Three-photon Rabi model with a Stark term and a Kerr term: lowest level of a sector

A doublet (σz = ±1, σ₊ = σ₋† = |↑⟩⟨↓|) couples to an untruncated oscillator a. In units of a's quantum,
H = a†a + 1.5σz + 0.5σz a†a + 0.5a†²a² + 0.02(a³ + a†³)(σ₊ + σ₋).
Enclose the lowest energy E among the states that H connects to |1,↓⟩ (one quantum).

Bounds are rounded outwards (lower ones down, upper ones up). Gaps, misses and percentage errors come from the printed numbers.

a³σ₊ annihilates |1,↓⟩, and a†³σ₊ and a†³σ₋ alternately generate |1,↓⟩, |4,↑⟩, |7,↓⟩, |10,↑⟩, |13,↓⟩, …. In this chain d(n) = ⟨n|H|n⟩ and β(n) = ⟨n−1|H|n⟩², counting sites from 0.
|6j+1,↓⟩: d(2j) = (6j+1) − 1.5 − 0.5(6j+1) + 0.5(6j+1)(6j) = 18j² + 6j − 1, β(2j) = 0.0004(6j+1)(6j)(6j−1).
|6j+4,↑⟩: d(2j+1) = (6j+4) + 1.5 + 0.5(6j+4) + 0.5(6j+4)(6j+3) = 18j² + 30j + 13.5, β(2j+1) = 0.0004(6j+4)(6j+3)(6j+2).
Thus d = −1, 13.5, 23, 61.5, 83, 145.5, 179, 265.5, … and β = 0, 0.0096, 0.084, 0.288, 0.6864, 1.344, 2.3256, 3.696, ….

For any weight q > 0, a link can lower the energy by at most qψ(n)² + (β/q)ψ(n−1)², by a completed square. So H ≥ diag R, with R(n) = d(n) − q(n) − β(n+1)/q(n+1) and q(0) = 0. The weights q(2j) = 0.5(6j+1)(6j) and q(2j+1) = 0.5(6j+4)(6j+3) give
R(2j) = 18j² + 6j − 1 − 0.5(6j+1)(6j) − 0.0008(6j+2) = 2.9952j − 1.0016,
R(2j+1) = 18j² + 30j + 13.5 − 0.5(6j+4)(6j+3) − 0.0008(6j+5) = 8.9952j + 7.496.
So R = −1.0016, 7.496, 1.9936, 16.4912, 4.9888, … and E ≥ R(0) = −1.0016.

Now keep sites 0 to 3 exact. Beyond site 3, R(n) ≥ R(4) = 4.9888 ≥ x = −1.0008, so there the pivots of H − x, eliminated inwards by p(n) = d(n) − x − β(n+1)/p(n+1), are at least q(n). From q(4) = 78, rounding down:
p(3): 62.5008 − 0.6864/78 → 62.492
p(2): 24.0008 − 0.288/62.492 → 23.9961
p(1): 14.5008 − 0.084/23.9961 → 14.4972
p(0): 0.0008 − 0.0096/14.4972 → 0.0001
All are positive, so E ≥ −1.0008. The state ψ = (200, −1) has Σψ² = 40001 and Σdψ² = −40000 + 13.5 = −39986.5, and the links subtract 2(200√0.0096) ≥ 39.1, so ⟨H⟩ ≤ (−39986.5 − 39.1)/40001 ≤ −1.0006.

The coupling lowers the level by S = d(0) − E ≈ 6.62e-4. Each row is a separate certificate, whose pivots keep more digits than the worked ones.
last site kept | lower (pivots) | upper (chain cut there) | gap/S | time
1 | −1.00066223 | −1.00066203 | 3.0e-4 | 4 ms
2 | −1.0006621987 | −1.0006621985 | 3.0e-7 | 5 ms
3 | −1.0006621986 | −1.0006621985 | 1.5e-7 | 5 ms

The bound −1.0016 misses by 142% of S, of which 41% is ⟨R⟩ − R(0) and 59% the dropped squares. Uncertified, ⟨a†a⟩ ≈ 1.00 and ⟨σz⟩ ≈ −1.000.

Second-order perturbation theory about site 0 gives −1 − 0.0096/14.5 ≈ −1.0006620690, which is too high by 0.020% of S. Fourth order adds (0.0096/14.5²)(0.0096/14.5 − 0.084/24) ≈ −0.0000001296, and the sum, −1.0006621986, lies inside the enclosure. Without the odd links (rotating-wave approximation) the lowest level is the unpaired |1,↓⟩, at −1, which is too high by 100% of S.

With the couplings scaled by λ, new round weights, and the miss and S taken from each row's upper bound:
λ | bound from the least R | E | its miss/S
0.25 | −1.0001000 | [−1.0000414, −1.0000413] | 142%
0.5 | −1.000400 | [−1.000166, −1.000165] | 142%
1.5 | −1.00360 | [−1.00150, −1.00149] | 142%
2 | −1.00640 | [−1.00266, −1.00265] | 142%
3 | −1.01440 | [−1.00597, −1.00596] | 142%